One biased qubit and one mode with transverse coupling

With Pauli matrices X, Y, Z and an untruncated oscillator a, in units of a's quantum,
H = 0.1X + 0.5Z + a†a + X(a + a†).
Bound the ground energy E from below, by sums of squares and by constraints on the ground state's moments.

Bounds are rounded outwards (lower ones down, upper ones up). Gaps and percentages come from the printed numbers, unless stated otherwise.

H is real. A Ritz state with up to 12 quanta gives E ≤ −1.195379, which is S ≈ 0.685 below the uncoupled level at −0.510. Dropping the square A†A with A = X + a leaves −1 + 0.1X + 0.5Z, so E ≥ −1.5100, a gap of 0.46 S.

Any other squares A†A may be dropped too, if what remains acts on the qubit alone. Letting A combine a, a† and qubit operators of the same symmetry gives −1.2671, closing 77% of that gap. Further terms in A, the best pair first, with the runners-up in brackets:
Za and Za†: −1.2237, 91% closed (in their place, the pair with Xa would reach about −1.2618 and that with iYa −1.2671).
Xa and Xa†: −1.2107, 95% closed (in their place, the pair with iYa would reach about −1.2107).

Pruned and rounded, such a certificate is H = R + Σ Qᵢⱼvᵢ†vⱼ, with Q positive semidefinite and given by its lower triangle:
v = (1, X, iY, a, a†, Xa, Xa†, Za, Za†),
Q = [0.013; 0.015, 0.925; 0.028, −0.279, 0.198; 0.01, 0.72, −0.196, 0.649; 0.008, 0.139, −0.039, 0.064, 0.048; 0.002, −0.123, 0.07, −0.035, −0.048, 0.065; 0.006, 0.105, −0.031, 0.048, 0.035, −0.037, 0.029; 0.044, 0.069, 0.109, 0.029, 0.041, −0.005, 0.03, 0.188; −0.005, −0.088, 0.024, −0.041, −0.029, 0.03, −0.022, −0.027, 0.021].
Expanding reproduces H's terms with oscillators, for example:
Xa: 0.002 + 0.006 + 0.72 + 0.139 + 0.109 + 0.024 = 1
a†a: 0.649 + 0.048 + 0.065 + 0.029 + 0.188 + 0.021 = 1
a: 0.01 + 0.008 − 0.123 + 0.105 = 0
iYa: −0.069 − 0.088 + 0.196 − 0.039 = 0
Za: 0.044 − 0.005 − 0.07 + 0.031 = 0
a²: 0.064 − 0.037 − 0.027 = 0
Xa²: 0.048 − 0.048 = 0
Xa†a: −2·0.035 + 2·0.035 = 0
iYa²: 0.03 − 0.03 = 0
Za²: −0.041 + 0.041 = 0
What remains is R = −1.234, so E ≥ −1.234. This short version closes 88% of the first gap.

Allowing every A that is linear in the oscillator is the same as minimizing ⟨H⟩ over moments of degree 2 with all ⟨A†A⟩ ≥ 0, and gives −1.2107. An eigenstate also has ⟨[H, O]⟩ = 0, which that optimum violates. Of the most violated cases, these four gain most, with shares from unrounded bounds:
[H, Xa] = −1 − Xa + iYa has the mean 0.053. Imposed alone, it closes 16% of what is left.
[H, Za] = −iY − 0.2iYa − Za − 2i(Ya² + Ya†a) has the mean 0.063. Imposed alone, it closes 5.0% of what is left.
[H, iYa] = −Z + Xa − iYa − 0.2Za − 2(Za² + Za†a) has the mean 0.083. Imposed alone, it closes 1.8% of what is left.
[H, Xa²] = −2a − 2Xa² + iYa² has the mean −0.037. Imposed alone, it closes 1.1% of what is left.
A ground state has ⟨O†[H, O]⟩ ≥ 0 as well, since O cannot lower its energy. One case limits the fourth moment:
O = a²: ⟨2Xa†²a + 2a†²a²⟩ ≤ 0.

In the table O runs over the products whose commutator fits the degree, and ⟨Oᵢ†[H, Oⱼ]⟩ is a positive matrix.
constraints | moments | lower bound | gap/S | time
degree 2: squares | 13 | −1.2107 | 0.022 | 10 ms
and [H, O] | 13 | −1.1971 | 0.0025 | 10 ms
and O†[H, O] | 13 | −1.1971 | 0.0025 | 20 ms
degree 4: squares alone | 32 | −1.2107 | 0.022 | 30 ms
and O†[H, O] for O = a² | 32 | −1.1967 | 0.0019 | 20 ms
and [H, O] | 32 | −1.19585 | 6.9e-4 | 20 ms
and O†[H, O] | 32 | −1.195392 | 1.9e-5 | 50 ms
Squares of degree 4 alone gain nothing, as their quartic terms cannot cancel. The solver's residuals are bounded with the ground state's ‖aᵏψ‖ ≤ 1, which follows from taking those powers for O. Maximizing ⟨H⟩ under the last row's constraints gives E ≤ −1.19519 with no trial state.

With ⟨H⟩ held below the Ritz bound, the sixth row encloses these moments of the equal mixture of ground states:
moment | first row's optimum (uncertified) | proved
⟨X⟩ | −0.624 | [−0.79, −0.75]
⟨Z⟩ | −0.403 | [−0.378, −0.369]
⟨Xa⟩ | −0.875 | [−0.867, −0.859]
⟨a²⟩ | 0.875 | [0.859, 0.867]
⟨a†a⟩ | 0.804 | [0.78, 0.81]